Contact wells on a network of wires

(a) A network has the vertices A, B, C, wires of lengths AB = 2, BC = 2 and AC = 1, and no leads. A continuous ψ on it has the energy ∫ψ′² − Σgᵢψ(i)², with g = (1/2, 3/2, 1/2) at the vertices. Enclose the lowest energy E₀.
(b) As in (a), with g = (1, 3/2, 1/2).
(c) As in (a), with g = (2, 3/2, 1/2).

Bounds are rounded outwards (lower ones down, upper ones up). Gaps and percentages come from the rounded numbers as printed.

(a) At fixed values v on the wells, the least ∫(ψ′² + κ²ψ²) is κv·Mv. A stretch of length L adds coth κL to M's diagonal at both ends and −1/sinh κL between them. So E₀ ≥ −κ² exactly when κM − diag g ≥ 0, and as no off-diagonal entry is positive it is enough that κ(Mv)ᵢ ≥ gᵢvᵢ for one positive v. Rational e^κ makes M rational.

κ = ln 3 gives (coth, 1/sinh) = (5/4, 3/4) for L = 1 and (41/40, 9/40) for L = 2. With v = (1, 1, 1),
  (13/10) ln 3 ≥ 1/2, as (Mv)₁ = 91/40 − 9/40 − 3/4 = 13/10
  (8/5) ln 3 ≥ 3/2, as (Mv)₂ = −9/40 + 41/20 − 9/40 = 8/5
  (13/10) ln 3 ≥ 1/2, as (Mv)₃ = −3/4 − 9/40 + 91/40 = 13/10
so E₀ ≥ −ln²3 > −1.207.

κ = ln(7/3) gives (coth, 1/sinh) = (29/20, 21/20) for L = 1 and (1241/1160, 441/1160) for L = 2. With v = (4, 9, 4),
  (2851/1160) ln(7/3) ≥ 2, as (Mv)₁ = 2923/290 − 3969/1160 − 21/5 = 2851/1160
  (1881/116) ln(7/3) ≥ 27/2, as (Mv)₂ = −441/290 + 11169/580 − 441/290 = 1881/116
  (2851/1160) ln(7/3) ≥ 2, as (Mv)₃ = −21/5 − 3969/1160 + 2923/290 = 2851/1160
so E₀ ≥ −ln²(7/3) > −0.718.

κ = ln(9/4) gives (coth, 1/sinh) = (97/65, 72/65) for L = 1 and (6817/6305, 2592/6305) for L = 2. Then v = (1, 2, 1) has Mv = (4058/6305, 22084/6305, 4058/6305), and κv·Mv = (4058/6305 + 44168/6305 + 4058/6305) ln(9/4) < 1/2 + 6 + 1/2 = Σgv². So E₀ ≤ −ln²(9/4) < −0.657.

So −0.718 ≤ E₀ ≤ −0.657, a gap of 8.7% of |E₀|. Numerically (uncertified) E₀ ≈ −0.6972. On the same scale the lower bounds −1.207 and −0.718 miss it by 73% and 3.0%, and the upper by 5.8%.

(b) κ = ln 3 gives (coth, 1/sinh) = (5/4, 3/4) for L = 1 and (41/40, 9/40) for L = 2. With v = (1, 1, 1),
  (13/10) ln 3 ≥ 1, as (Mv)₁ = 91/40 − 9/40 − 3/4 = 13/10
  (8/5) ln 3 ≥ 3/2, as (Mv)₂ = −9/40 + 41/20 − 9/40 = 8/5
  (13/10) ln 3 ≥ 1/2, as (Mv)₃ = −3/4 − 9/40 + 91/40 = 13/10
so E₀ ≥ −ln²3 > −1.207.

κ = ln(5/2) gives (coth, 1/sinh) = (29/21, 20/21) for L = 1 and (641/609, 200/609) for L = 2. With v = (4, 5, 3),
  (3188/609) ln(5/2) ≥ 4, as (Mv)₁ = 1976/203 − 1000/609 − 20/7 = 3188/609
  (1670/203) ln(5/2) ≥ 15/2, as (Mv)₂ = −800/609 + 6410/609 − 200/203 = 1670/203
  (1126/609) ln(5/2) ≥ 3/2, as (Mv)₃ = −80/21 − 1000/609 + 1482/203 = 1126/609
so E₀ ≥ −ln²(5/2) > −0.840.

κ = ln(7/3) gives (coth, 1/sinh) = (29/20, 21/20) for L = 1 and (1241/1160, 441/1160) for L = 2. Then v = (1, 2, 1) has Mv = (823/1160, 2041/580, 823/1160), and κv·Mv = (823/1160 + 2041/290 + 823/1160) ln(7/3) < 1 + 6 + 1/2 = Σgv². So E₀ ≤ −ln²(7/3) < −0.717.

So −0.840 ≤ E₀ ≤ −0.717, a gap of 16% of |E₀|. Numerically (uncertified) E₀ ≈ −0.7777. On the same scale the lower bounds −1.207 and −0.840 miss it by 55% and 8.0%, and the upper by 7.8%.

(c) κ = ln 4 gives (coth, 1/sinh) = (17/15, 8/15) for L = 1 and (257/255, 32/255) for L = 2. With v = (1, 1, 1),
  (126/85) ln 4 ≥ 2, as (Mv)₁ = 182/85 − 32/255 − 8/15 = 126/85
  (30/17) ln 4 ≥ 3/2, as (Mv)₂ = −32/255 + 514/255 − 32/255 = 30/17
  (126/85) ln 4 ≥ 1/2, as (Mv)₃ = −8/15 − 32/255 + 182/85 = 126/85
so E₀ ≥ −ln²4 > −1.9219.

κ = ln(10/3) gives (coth, 1/sinh) = (109/91, 60/91) for L = 1 and (10081/9919, 1800/9919) for L = 2. With v = (2, 1, 1),
  (35584/9919) ln(10/3) ≥ 4, as (Mv)₁ = 43924/9919 − 1800/9919 − 60/91 = 35584/9919
  (14762/9919) ln(10/3) ≥ 3/2, as (Mv)₂ = −3600/9919 + 20162/9919 − 1800/9919 = 14762/9919
  (7082/9919) ln(10/3) ≥ 1/2, as (Mv)₃ = −120/91 − 1800/9919 + 21962/9919 = 7082/9919
so E₀ ≥ −ln²(10/3) > −1.4496.

κ = ln 3 gives (coth, 1/sinh) = (5/4, 3/4) for L = 1 and (41/40, 9/40) for L = 2. Then v = (2, 1, 1) has Mv = (143/40, 11/8, 11/20), and κv·Mv = (143/20 + 11/8 + 11/20) ln 3 < 8 + 3/2 + 1/2 = Σgv². So E₀ ≤ −ln²3 < −1.2069.

So −1.4496 ≤ E₀ ≤ −1.2069, a gap of 20% of |E₀|. Numerically (uncertified) E₀ ≈ −1.21366. On the same scale the lower bounds −1.9219 and −1.4496 miss it by 58% and 19%, and the upper by 0.56%.